Moment hierarchy for the spin-1/2 Heisenberg model on a partly bond-decorated ruby lattice, J = (1, 1)

Spins 1/2 sit on the infinite ruby lattice with an extra site on each bond of one kind. Its 2D cell has twelve sites (A1 to A6, B1 to B6), and B2(1,0) is B2 shifted by (1,0) cells. Each cell's 18 bonds form two symmetry classes:
class 1, J₁ = 1: A1–A3, A1–A5, A2–A4, A2–A6, A3–A5, A4–A6 (original bonds, making triangles)
class 2, J₂ = 1: A1–B1, A1–B4, A2–B1, A2–B2, A3–B2(1,0), A3–B6, A4–B3, A4–B4(0,−1), A5–B3(1,0), A5–B5, A6–B5, A6–B6(0,−1) (making dodecagons)
H = Σ J Sᵢ·Sⱼ counts each bond once, with ħ = 1. Bound the ground-state energy per site, e.

Bounds and proved ranges are rounded outwards (lower ends down, upper ends up), and a tiny safety margin can shift even round values. Gaps and percentages come from the printed numbers.

Let c₁, c₂ be the means of ⟨S·S⟩ over each class. Then e = 0.5 c₁ + c₂. Squares give a first bound. Their four-spin terms cancel by S×S = iS, and an unbonded pair is given its extreme S·S.
Let S be A1's spin, and L₁ the sum over A3, A5 and L₂ the sum over B1, B4. For U = −2.2 S − 0.2 L₁ − 0.5 L₂ + iS×(0.4 L₁ + L₂) and V = 1.1 + S·(0.4 L₁ + L₂),
  0 ≤ U†·U + V² = 4.84 + 3.2 S·L₁ + 6.8 S·L₂ + 0.16 L₁² + 0.8 L₁·L₂ + L₂².
On average S·L₁ = 2c₁, S·L₂ = 2c₂, L₁² = 1.5 + 2c₁, L₁·L₂ ≤ 1 and L₂² ≤ 2, so 6.72 c₁ + 13.6 c₂ ≥ −7.88.
Multiplying by 5/68 gives e ≥ −0.57942 + R, with the remainder R = 0.00589 c₁ (rounded away from zero). Since c₁ ≥ −3/4, R ≥ −0.00442. So e ≥ −0.5839.

Any state bounds e from above. These repeat a unit along the given cell vectors, perhaps with commuting or disjoint gates on top, so that interval arithmetic can evaluate them on the infinite lattice.
optimized unit | repeated by | e ≤
24 unentangled spins | (1,0) (1,−2) | −0.2965
24 spins with 36 commuting gates exp(−iθSᶻSᶻ), one a bond, in local axes | (1,0) (1,−2) | −0.4486
one 16-site and one 8-site cluster | (1,0) (1,−2) | −0.4348
one 16-site and one 8-site cluster joined by one 4-site and four 3-site gates | (1,0) (1,−2) | −0.4750

The matrix ⟨P†Q⟩ over any list of operators is positive semidefinite in every state. A ground state averaged over symmetries keeps its energy, so entries can be equated under translations and 12 point operations, and many vanish or coincide by spin symmetries and time reversal. Optimizing over the remaining entries, or moments, is a semidefinite program, whose dual certificate is verified in interval arithmetic. Lists are centred on A1 and B1, with 1 included, and reach is the sum of an operator's sites' distances from the centre, in bonds. For example, with A1, A3, B1 as sites 0 to 2, the matrix's real part, summed over components, includes
P \ Q | S₀ | S₁ | S₂ | iS₀×S₁ | iS₀×S₂
S₀ | 3/4 | c₁ | c₂ | −c₁ | −c₂
S₁ | c₁ | 3/4 | ⟨S₁·S₂⟩ | c₁ | 0
S₂ | c₂ | ⟨S₁·S₂⟩ | 3/4 | 0 | c₂
iS₀×S₁ | −c₁ | c₁ | 0 | 3/8 − (1/2)c₁ | (1/2)⟨S₁·S₂⟩
iS₀×S₂ | −c₂ | 0 | c₂ | (1/2)⟨S₁·S₂⟩ | 3/8 − (1/2)c₂

rung | operators added (how many at each centre) | moments | e ≥ | relative gap to −0.4750 | uncertified c₁, c₂ | seconds
1 | Sᵢ to reach 1 (5+3) | 6 | −0.9376 | 97% | −0.38, −0.75 | <0.1
2 | Sᵢ to reach 6 (63+59) | 135 | −0.9376 | 97% | −0.38, −0.75 | 0.1
3 | Sᵢ·Sⱼ on bonds to reach 6 (24+20) | 190 | −0.6813 | 43% | −0.24, −0.56 | 0.1
4 | Sᵢ×Sⱼ on bonds to reach 8 (36+36) | 402 | −0.5310 | 12% | −0.19, −0.43 | 0.4
5 | rank-2 SᵢSⱼ on bonds to reach 6 (24+20) | 402 | −0.5310 | 12% | −0.19, −0.43 | 0.4
6 | products of spins two steps apart to reach 3 (45+21) | 762 | −0.5256 | 11% | −0.18, −0.43 | 0.9
7 | three-spin products to reach 3 (48+28) | 1346 | −0.5146 | 8.3% | −0.16, −0.43 | 2
8 | Sᵢ·Sⱼ on bonds to reach 10 (56+52); Sᵢ×Sⱼ on bonds to reach 14 (109+110); rank-2 SᵢSⱼ on bonds to reach 10 (56+52); products of spins two steps apart to reach 7 (177+162); three-spin products to reach 5 (72+52) | 4435 | −0.5104 | 7.5% | −0.17, −0.43 | 51
Rank 2 is the symmetric traceless part of the tensor product, and pairs two steps apart get all three products. Three-spin products live on connected triples, as Sᵢ(Sⱼ·Sₖ) and Sᵢ·(Sⱼ×Sₖ). The levels of a two-arm star require 2c₂ ≥ −1, but rungs 1, 2 and 3 have −1.50, −1.50 and −1.12. Rung 4 has −0.86.

Starting from rung 7's −0.5146, each group of operators is either dropped or extended by one shell, and the extensions' gains were used to choose rung 8:
operators | e ≥ if dropped | next reach (how many) | moments | e ≥ if extended
Sᵢ | −0.5187 | 7 (83+81) | 1596 | −0.5145
Sᵢ·Sⱼ on bonds | −0.5147 | 7 (36+32) | 1433 | −0.5145
Sᵢ×Sⱼ on bonds | −0.5230 | 9 (52+52) | 1584 | −0.5132
rank-2 SᵢSⱼ on bonds | −0.5146 | 7 (36+32) | 1433 | −0.5146
products of spins two steps apart | −0.5156 | 4 (87+66) | 1770 | −0.5136
three-spin products | −0.5256 | 4 (64+28) | 1457 | −0.5144
Dropping three-spin products costs most, 0.011 or 28% of that rung's gap. Of the extensions that were run, that of Sᵢ×Sⱼ on bonds gains most, 0.0014 or 3.5% of that rung's gap. Adding Sᵢ·Sⱼ on bonds gained 0.2563 at first, but only 0.0001 of that is lost by dropping them now.

Rung 8 raises the −0.5839 worked out above to −0.5104, with a separate certificate that isn't printed. So −0.5104 ≤ e ≤ −0.4750, which is 0.1785 to 0.2139 below the unentangled state's −0.2965. Diagonalizing 12 sites with periods (1,0) (0,1) gives an uncertified −0.4705, which the upper bound rules out for the infinite lattice. Minimizing and maximizing a mean under rung 7 and e ≤ −0.4750 bounds it too.
symmetry-averaged mean | rung 8, uncertified | best trial state | proved range
c₁ | −0.165 | −0.146 | −0.236 to −0.046
c₂ | −0.428 | −0.402 | −0.452 to −0.357
S·S on A1–B5 (2 steps) | 0.107 | not run | −0.049 to 0.202
S·S on A1–A2 (2 steps) | 0.183 | not run | 0.029 to 0.242
S·S on A1–A6 (3 steps) | −0.087 | not run | −0.289 to 0.129
S·S on A1–B2 (3 steps) | −0.169 | not run | −0.326 to 0.078
S·S on A1–B5(0,1) (4 steps) | 0.088 | not run | not run

At other values of the spin S, rung 7 and a state with commuting gates, its repeating unit and angles chosen afresh for each row, give these bounds, beside the rung's uncertified means, all divided by S²:
S | e/S² ≥ | e/S² ≤ | relative gap | c₁ | c₂ | S·S on A1–B5
1 | −1.6471 | −1.4600 | 13% | −0.59 | −1.35 | 0.46
3/2 | −1.5061 | −1.3626 | 11% | −0.56 | −1.22 | 0.48
2 | −1.4381 | −1.3165 | 9.2% | −0.55 | −1.16 | 0.48
5/2 | −1.3984 | −1.2894 | 8.5% | −0.54 | −1.13 | 0.49
3 | −1.3724 | −1.2717 | 7.9% | −0.53 | −1.11 | 0.49